Sums of squares for the gap of a 5-state chain with a matrix-product ground state

On an infinite chain with the states |0⟩, |1⟩, |2⟩, |3⟩, |4⟩, Ω has amplitudes ⋯A(s₁)A(s₂)⋯, where
A(0) = [[0,0,0], [0,1,0], [0,0,1]]
A(1) = [[0,0,0], [0,0,0], [0,0,1]]
A(2) = [[0,0,1], [1,0,0], [0,0,0]]
A(3) = [[0,1,0], [0,0,1], [0,0,0]]
A(4) = [[0,0,1], [0,0,0], [0,1,0]]
In H = Σhᵢ, each h projects 2 adjacent sites on the kernel of their density matrix in Ω. Bound the bulk gap Δ.

All bounds are rounded outwards (lower ones down, upper ones up). The percentage width comes from the printed bounds.

The entries of A(s₁)A(s₂) give the 2-site states that occur in Ω:
(1,1): |32⟩
(1,2): |24⟩ + |30⟩ + |44⟩
(1,3): |20⟩ + |21⟩ + |33⟩ + |40⟩ + |41⟩
(2,1): |02⟩
(2,2): |00⟩ + |23⟩ + |34⟩
(2,3): |03⟩ + |22⟩ + |24⟩ + |30⟩ + |31⟩
(3,1): |42⟩
(3,2): |04⟩ + |14⟩ + |40⟩
(3,3): |00⟩ + |01⟩ + |10⟩ + |11⟩ + |43⟩
They span 9 of 25 dimensions. Products of length 2 span all 3×3 matrices and 3 sites have exactly 9 zero-energy states. So on any longer stretch those differ only by their end indices, and Ω is the infinite chain's only one. The range of h, split into the parts P that it does not mix, is the orthogonal complement, spanned by these orthogonal vectors (squared norms in brackets):
P₁: φ₁ = |12⟩ (1)
P₂: φ₂ = |13⟩ (1)
P₃: φ₃ = |01⟩ − |10⟩ (2); φ₄ = |11⟩ − |43⟩ (2); φ₅ = |23⟩ − |34⟩ (2); φ₆ = |01⟩ + |10⟩ − |11⟩ − |43⟩ (4); φ₇ = 4|00⟩ − |01⟩ − |10⟩ − |11⟩ − 2|23⟩ − 2|34⟩ − |43⟩ (28)
P₄: φ₈ = |03⟩ − |22⟩ (2); φ₉ = |24⟩ − |30⟩ (2); φ₁₀ = |03⟩ + |22⟩ − 2|31⟩ (6); φ₁₁ = 2|03⟩ + 2|22⟩ − 3|24⟩ − 3|30⟩ + 2|31⟩ + 6|44⟩ (66)
P₅: φ₁₂ = |04⟩ − |14⟩ (2); φ₁₃ = |20⟩ − |21⟩ (2); φ₁₄ = |33⟩ − |41⟩ (2); φ₁₅ = |20⟩ + |21⟩ − |33⟩ − |41⟩ (4); φ₁₆ = 2|04⟩ + 2|14⟩ + |20⟩ + |21⟩ + |33⟩ − 4|40⟩ + |41⟩ (28)

The transfer map E(X) = ΣA(s)XA(s)ᵀ is [[0,1,2], [1,1,1], [0,1,2]] on X₁₁,X₂₂,X₃₃ and [[0,1,1], [0,1,0], [0,1,0]] on X₁₂,X₂₃,X₃₁ (likewise transposed). From x⁶(x − 1)²(x − 3) = 0 its top eigenvalue is λ = 3, with left eigenvector L = diag(1, 3, 5) and right R = diag(1, 1, 1). The next in modulus is 1, so the correlation length is 0.910.

Upper bound. Superpose, with phases zˣ = e^(ikx), the states in which site x has B in place of A, where B(0) = 3e₂₃, B(1) = 0, B(2) = 2e₂₂ + 2e₃₃, B(3) = 3e₁₃ + e₂₁ + e₃₂, B(4) = 4e₃₃ in matrix units eᵢⱼ. A term of H feels only the copies with B under it, and each φ contributes:
φ | N = ⟨φ|BA + zAB⟩ | tr(N†LNR)/‖φ‖²
φ₁ | 2ze₃₃ | 20
φ₂ | ze₃₂ | 5
φ₃ | 3e₂₃ | 27/2
φ₄ | −ze₁₂ − ze₃₁ | 3
φ₅ | (−3+z)e₁₂ + (1−z)e₂₃ | 8 − 6 cos k
φ₆ | −ze₁₂ + 3e₂₃ − ze₃₁ | 33/4
φ₇ | (−6−3z)e₁₂ + (3−2z)e₂₃ − ze₃₁ | 89/28
φ₈ | −2ze₁₃ + (−2+z)e₂₁ + ze₃₂ | 12 − 6 cos k
φ₉ | (−3+z)e₁₃ + e₃₂ | 15/2 − 3 cos k
φ₁₀ | (−6+2z)e₁₃ + (2+z)e₂₁ + ze₃₂ | 10 − 2 cos k
φ₁₁ | (−3+7z)e₁₃ + (4+2z)e₂₁ + (15+2z)e₃₂ | 421/22 + (51/11) cos k
φ₁₂ | 3e₂₂ | 27/2
φ₁₃ | 2e₂₂ | 6
φ₁₄ | ze₁₁ + (1+z)e₂₂ − 3e₃₃ | 26 + 3 cos k
φ₁₅ | −ze₁₁ + (1−z)e₂₂ − e₃₃ | 3 − (3/2) cos k
φ₁₆ | ze₁₁ + (9+z)e₂₂ + (−7+4z)e₃₃ | 143/7 − (113/14) cos k
The sum 13744/77 − (1458/77) cos k, over λ²tr(LR) = 81, is the energy per site: 1.970 at k = 0. Copies 0,1,2,3 sites apart overlap by 52/9, 5/3, 55/81, 47/243, and the Fourier sum of all overlaps is the squared norm per site, 895/81. So Δ ≤ 0.179. The single mode Σₓe^(ikx)(Oₓ − ⟨O⟩)Ω with O = |4⟩⟨0| and k = 0 gives 0.584. Optimizing B on 1, 2, 3 sites (36, 180, 900 parameters, 3 s) gives Δ ≤ 0.174, 0.157, 0.156 at k = 0.

Lower bounds. Let εₘ be the least nonzero level of m consecutive terms with open ends. Terms more than 1 apart commute, so their products are ≥ 0, and ‖h‖ ≤ 1. Squaring the block and adding its translates, as Knabe did, then gives Δ ≥ (mεₘ − 1)/(m − 1), which no length below makes positive. More flexibly, a semidefinite program makes Σᵢⱼhᵢhⱼ/(m − |i − j|) − γΣhᵢ/m + Y⊗1 − 1⊗Y ≥ 0 on the block, where Y acts on the excited states of m − 1 terms, within each class of strings that they connect. Over all translates Y cancels and only distant products are missing, so H² ≥ γH and Δ ≥ γ.
m | largest matrix | εₘ ≥ | unknowns in Y | γ | seconds
2 | 40 | 0.1334 | 42 | fails (≈ −0.30) | 0.04
3 | 209 | 0.1417 | 1868 | 0.133 | 4

What mattered at m = 3. Each version of that inequality is limited by a worst block state (uncertified), whose products at distance 0, 1, … add up to about the best γ, in units of its energy. With Y = 0 it has 28, 50, 22% of its energy on successive terms, whereas Y forces equal shares.
version | % of its energy in the leading parts of h | products by distance | γ
Y = 0 | P₃: 42, P₅: 21, P₁: 20, P₄: 16, the rest: 1 | 1.000, −1.286, 0.004 | none
no products beyond distance 1 | P₅: 32, P₄: 28, P₃: 26, P₁: 8, the rest: 6 | 1.000, −1.053 | none
full | P₅: 33, P₄: 29, P₃: 21, P₁: 11, the rest: 6 | 1.000, −0.937, 0.070 | 0.133
The best trial state puts 11, 5, 21, 29, 34% of its energy in P₁, P₂, P₃, P₄, P₅.

So 0.133 ≤ Δ ≤ 0.156, a width of 15% of the upper bound. A ring of 6 sites has gap 0.153 (uncertified).